NH₂⁸⁺ as an isosceles triangle with an apex of 90°: a lower bound from the local energy, built term by term

An electron moves around these fixed nuclei, with positions (x, y, z) in bohr:
  1: charge 7 at (−0.001, 0, 0)
  2: charge 1 at (0.169, 0.17, 0)
  3: charge 1 at (0.169, −0.17, 0)
E is the ground-state energy. In atomic units, without the constant repulsion between the nuclei, H = −∇²/2 + V, where V is the sum over the nuclei of −(charge)/(distance from the nucleus). Write Δ for ∇².
A variational calculation with many Gaussians gives E ≈ −32.262 (computed). The task is to prove a lower bound without a basis set.

Terms that are alike share a coefficient, and are written as sums:
  Σ is over all the nuclei
  Σ_A is over nucleus 1
  Σ_B is over nuclei 2 and 3
  Σ_K is over the pairs (1, 2) and (1, 3), 0.24 apart
  Σ_L is over the pair (2, 3), 0.34 apart
  Σ_T is over the triple (1, 2, 3)
Inside a sum, a, b and d are the electron's distances from the first, second and third nucleus. So |∇a| = 1 and Δa = 2/a, and c = ∇a·∇b is the cosine of the angle between the directions to the two nuclei. Also r² = x² + y² + z².

The local energy of φ = exp(−S) is
  W = Hφ/φ = V + ΔS/2 − |∇S|²/2.
For any state ψ, integration by parts gives ⟨ψ|H − W|ψ⟩ = ∫|∇ψ − ψ∇φ/φ|²/2 ≥ 0, so E ≥ inf W (Barta's inequality). Here S must be finite inside the region. It may have cusps, but no kink across a surface, which would add a delta function to W. W is concave in the coefficients of S, so optimizing them is a convex problem with one constraint for each configuration, and only a few constraints are active. Adding a multiple of f to S changes W at the rate Δf/2 − ∇S·∇f. It can raise the best bound by at most its coefficient times the sum of these rates, weighted by the active constraints' Lagrange multipliers. Limits are for ε → 0⁺. Where W diverges, the constraint is that its leading coefficient is not negative, and the rates are those of that coefficient. The rates use the printed coefficients. Multipliers and optimized values are only computed. The multipliers add up to 1, apart from those where W diverges, and negligible ones are left out. “Proved” means that W ≥ the bound was verified for all configurations by interval arithmetic on boxes, with 1/r as a coordinate far away, and with each pole bounded through its coefficient. Proved bounds are rounded down, and the gaps and their percentages come from the bounds and E as printed.

Start with S = α Σ_A(a) + β Σ_B(a), a product of orbitals on all the nuclei. W's poles at the nuclei must not be negative, so α ≥ 7 and β ≥ 1. But far away all the ∇a are parallel, so |∇S|² tends to at least 81, and the best bound is only −81/2. S needs each cusp only near its own nucleus.

Each new term comes from a scan of simple ones, with additive constants sized from the variational calculation. Every candidate in turn is added, with all the coefficients roughly optimized, and one is picked by how close its bound comes to the computed E, with a penalty for a long formula. The other candidates shown are sampled afterwards, favouring those that gain, but leaving out any that beat it or nearly tie. Pairs of the candidates shown are tried too, though some may be skipped. A pair is kept only if it looks clearly better than those tried that include the term picked and have no tiny coefficient. The search also tries dropping a term that it added earlier. These tries are reported only when they are adopted.

Round 1. About 160 candidates are tried for a term γf, including these:
  f = Σ_T(ln(a + b + d)).
  f = ln(10 Σ_A(exp(−4a)) + Σ_B(exp(−4a))).
  f = Σ_L(ab/(a + b)), Δf = Σ_L(2a/(b(a + b)) + 2b/(a(a + b)) + 2c/(a + b) − 2a(2 + c)/(a + b)² − 2b(2 + c)/(a + b)² + 4ab(1 + c)/(a + b)³).
  f = Σ_K(1/(a² + b²)), Δf = Σ_K(−12/(a² + b²)² + 8a²/(a² + b²)³ + 8b²/(a² + b²)³ + 16abc/(a² + b²)³).
  f = ln(Σ(exp(−6a))), for which, with m for the sum, ∇m = Σ((−6 exp(−6a))∇a), Δm = Σ((36 − 12/a) exp(−6a)) and Δf = Δm/m − |∇m|²/m².
  f = ln(Σ(1/(1 + a))), for which, with m for the sum, ∇m = Σ((−1/(1 + a)²)∇a), Δm = Σ(2/(1 + a)³ − 2/(a(1 + a)²)) and Δf = Δm/m − |∇m|²/m².
With all the coefficients optimized again:
  f | best γ | bound
  Σ_T(ln(a + b + d)) | 0.045 | −39.0
  ln(10 Σ_A(exp(−4a)) + Σ_B(exp(−4a))) | −1.2 | −32.7
  Σ_L(ab/(a + b)) | 1.5 | −36.3
  Σ_K(1/(a² + b²)) | no gain (meaning under about 1% of what is left to gain)
  ln(Σ(exp(−6a))) | −0.23 | −33.4
  ln(Σ(1/(1 + a))) | −6.0 | −34.7
Keep ln(10 Σ_A(exp(−4a)) + Σ_B(exp(−4a))), so that S = α Σ_A(a) + β Σ_B(a) + γ ln(10 Σ_A(exp(−4a)) + Σ_B(exp(−4a))).
With γ = −1.2, β = 0.13 and α = 2.63, E ≥ −32.76 is proved, which leaves a gap of 0.50 to the computed E.
At the optimum, the active constraints are:
  (1) (0.186, 0, 0.106), 0.20 from nuclei 2 and 3: multiplier 0.57
  (2) (−0.094, 0, 0), 0.093 from nucleus 1: multiplier 0.43

Round 2. About 150 candidates are tried for a term δf, including these:
  f = Σ_K(ln(0.01 + ab)), Δf = Σ_K(2a/(b(0.01 + ab)) + 2b/(a(0.01 + ab)) + 2c/(0.01 + ab) − a²/(0.01 + ab)² − b²/(0.01 + ab)² − 2abc/(0.01 + ab)²).
  f = Σ_K(ln(0.1 + ab)), Δf = Σ_K(2a/(b(0.1 + ab)) + 2b/(a(0.1 + ab)) + 2c/(0.1 + ab) − a²/(0.1 + ab)² − b²/(0.1 + ab)² − 2abc/(0.1 + ab)²).
  f = Σ_K(ln(a + b)), Δf = Σ_K(2/(a(a + b)) + 2/(b(a + b)) − 2(1 + c)/(a + b)²).
  f = Σ_K((a − b)⁴), Δf = Σ_K(8(a − b)³/a − 8(a − b)³/b + 24(1 − c)(a − b)²).
With all the coefficients optimized again:
  f | rates at (1), (2) | weighted sum | best δ | bound
  Σ_K(ln(0.01 + ab)) | −26, −23 | −25 | −0.0025 | −32.69
  Σ_K(ln(0.1 + ab)) | −0.056, 14 | 6.0 | 0.057 | −32.53
  Σ_K(ln(a + b)) | −15, −22 | −18 | −0.020 | −32.41
  Σ_K((a − b)⁴) | 0.0030, −0.36 | −0.15 | −0.14 | −32.73
Keep Σ_K(ln(a + b)), so that S = α Σ_A(a) + β Σ_B(a) + γ ln(10 Σ_A(exp(−4a)) + Σ_B(exp(−4a))) + δ Σ_K(ln(a + b)).
With δ = −0.02, γ = −1.17, β = 0.187 and α = 2.82, E ≥ −32.41 is proved, which leaves a gap of 0.15.
At the optimum, the active constraints are:
  (1) (0.16, 0, 0.18), 0.24 from nucleus 1: multiplier 0.98
  (2) (−0.13, 0, 0), 0.13 from nucleus 1: multiplier 0.02
  (3) (ε − 0.001, 0, 0), on nucleus 1: εW → α − 3.72γ + 8.32δ − 7 (to three digits), multiplier 3

Round 3. About 140 candidates are tried for a term ηf, including these:
  f = Σ_K(ln(0.03 + (a − b)²)), Δf = Σ_K(4(a − b)/(a(0.03 + (a − b)²)) − 4(a − b)/(b(0.03 + (a − b)²)) + 4(1 − c)/(0.03 + (a − b)²) + 8(a − b)²(c − 1)/(0.03 + (a − b)²)²).
  f = Σ_K(b/(0.5 + a)), Δf = Σ_K(2/(b(0.5 + a)) − 2b/(a(0.5 + a)²) − 2c/(0.5 + a)² + 2b/(0.5 + a)³).
  f = Σ_L(ln(a + b)), Δf = Σ_L(2/(a(a + b)) + 2/(b(a + b)) − 2(1 + c)/(a + b)²).
  f = Σ_K(a/(a + b)), Δf = Σ_K(2/(a(a + b)) − 2(2 + c)/(a + b)² − 2a/(b(a + b)²) + 4a(1 + c)/(a + b)³).
  f = Σ_K(1/(a + b)), Δf = Σ_K(−2/(a(a + b)²) − 2/(b(a + b)²) + 4(1 + c)/(a + b)³).
  f = ln(Σ(1/(0.02 + a²))), for which, with m for the sum, ∇m = Σ((−2a/(0.02 + a²)²)∇a), Δm = Σ(8a²/(0.02 + a²)³ − 6/(0.02 + a²)²) and Δf = Δm/m − |∇m|²/m².
  f = Σ_L((a − b)⁴), Δf = Σ_L(8(a − b)³/a − 8(a − b)³/b + 24(1 − c)(a − b)²).
With all the coefficients optimized again:
  f | rates at (1), (2), (3) | weighted sum | best η | bound
  Σ_K(ln(0.03 + (a − b)²)) | 67, −45, −11 | 32 | 0.0010 | −32.383
  Σ_K(b/(0.5 + a)) | 2.2, −14, −1.9 | −3.8 | −0.013 | −32.358
  Σ_L(ln(a + b)) | −4.2, −14, 0 | −4.4 | −0.0052 | −32.385
  Σ_K(a/(a + b)) | −6.6, −2.9, 8.3 | 18 | 0.0017 | −32.375
  Σ_K(1/(a + b)) | 77, 100, −35 | −28 | −0.0034 | −32.328
  ln(Σ(1/(0.02 + a²))) | 20, 7.8, 0 | 20 | 0.0030 | −32.358
  Σ_L((a − b)⁴) | 0, 0, 0 | 0 | no gain
Keep Σ_K(1/(a + b)), so that S = α Σ_A(a) + β Σ_B(a) + γ ln(10 Σ_A(exp(−4a)) + Σ_B(exp(−4a))) + δ Σ_K(ln(a + b)) + η Σ_K(1/(a + b)).
With η = −0.0034, δ = −0.04, γ = −1.16, β = 0.217 and α = 2.909, E ≥ −32.331 is proved, which leaves a gap of 0.069.
At the optimum, the active constraints are:
  (1) (0.2, 0, 0.23), 0.29 from nuclei 2 and 3: multiplier 0.7
  (2) (0.15, 0, 0), 0.15 from nucleus 1: multiplier 0.21
  (3) (−0.026, 0, 0), 0.025 from nucleus 1: multiplier 0.09

Round 4. About 140 candidates are tried for a term ζf, including these:
  f = ln(Σ(a)), for which, with m for the sum, ∇m = Σ((1)∇a), Δm = Σ(2/a) and Δf = Δm/m − |∇m|²/m².
  f = Σ_T(ln(a² + b² + d²)).
  f = ln(2 Σ_A(exp(−15a)) + Σ_B(exp(−15a))).
  f = Σ_K(ln(a² + b²)), Δf = Σ_K(12/(a² + b²) − 4a²/(a² + b²)² − 4b²/(a² + b²)² − 8abc/(a² + b²)²).
  f = z²/(0.01 + r²)², Δf = 2/(0.01 + r²)² − 28z²/(0.01 + r²)³ + 24r²z²/(0.01 + r²)⁴.
  f = Σ_L(ab/(0.05 + a + b)), Δf = Σ_L(2a/(b(0.05 + a + b)) + 2b/(a(0.05 + a + b)) + 2c/(0.05 + a + b) − 2a(2 + c)/(0.05 + a + b)² − 2b(2 + c)/(0.05 + a + b)² + 4ab(1 + c)/(0.05 + a + b)³).
With all the coefficients optimized again:
  f | rates at (1), (2), (3) | weighted sum | best ζ | bound
  ln(Σ(a)) | −12.6, 25.6, 42.9 | 0.42 | 0.0046 | −32.327
  Σ_T(ln(a² + b² + d²)) | −22, 89, 1.9 | 3.5 | 0.0023 | −32.324
  ln(2 Σ_A(exp(−15a)) + Σ_B(exp(−15a))) | 72, 39, −470 | 16 | 0.0025 | −32.300
  Σ_K(ln(a² + b²)) | −55, 96, 13 | −17 | −0.00050 | −32.321
  z²/(0.01 + r²)² | 120, 950, 8800 | 1100 | 0.0000068 | −32.321
  Σ_L(ab/(0.05 + a + b)) | −1.4, 0.71, −1.6 | −0.97 | −0.024 | −32.305
Keep ln(2 Σ_A(exp(−15a)) + Σ_B(exp(−15a))), so that S = α Σ_A(a) + β Σ_B(a) + γ ln(10 Σ_A(exp(−4a)) + Σ_B(exp(−4a))) + δ Σ_K(ln(a + b)) + η Σ_K(1/(a + b)) + ζ ln(2 Σ_A(exp(−15a)) + Σ_B(exp(−15a))).
With ζ = 0.0025, η = −0.003, δ = −0.0383, γ = −1.21, β = 0.2045 and α = 2.757, E ≥ −32.302 is proved, which leaves a gap of 0.040.

In all, S = 2.757 Σ_A(a) + 0.2045 Σ_B(a) − 1.21 ln(10 Σ_A(exp(−4a)) + Σ_B(exp(−4a))) − 0.0383 Σ_K(ln(a + b)) − 0.003 Σ_K(1/(a + b)) + 0.0025 ln(2 Σ_A(exp(−15a)) + Σ_B(exp(−15a)))
gives E ≥ −32.302. The gap is 0.12% of the binding energy, −E.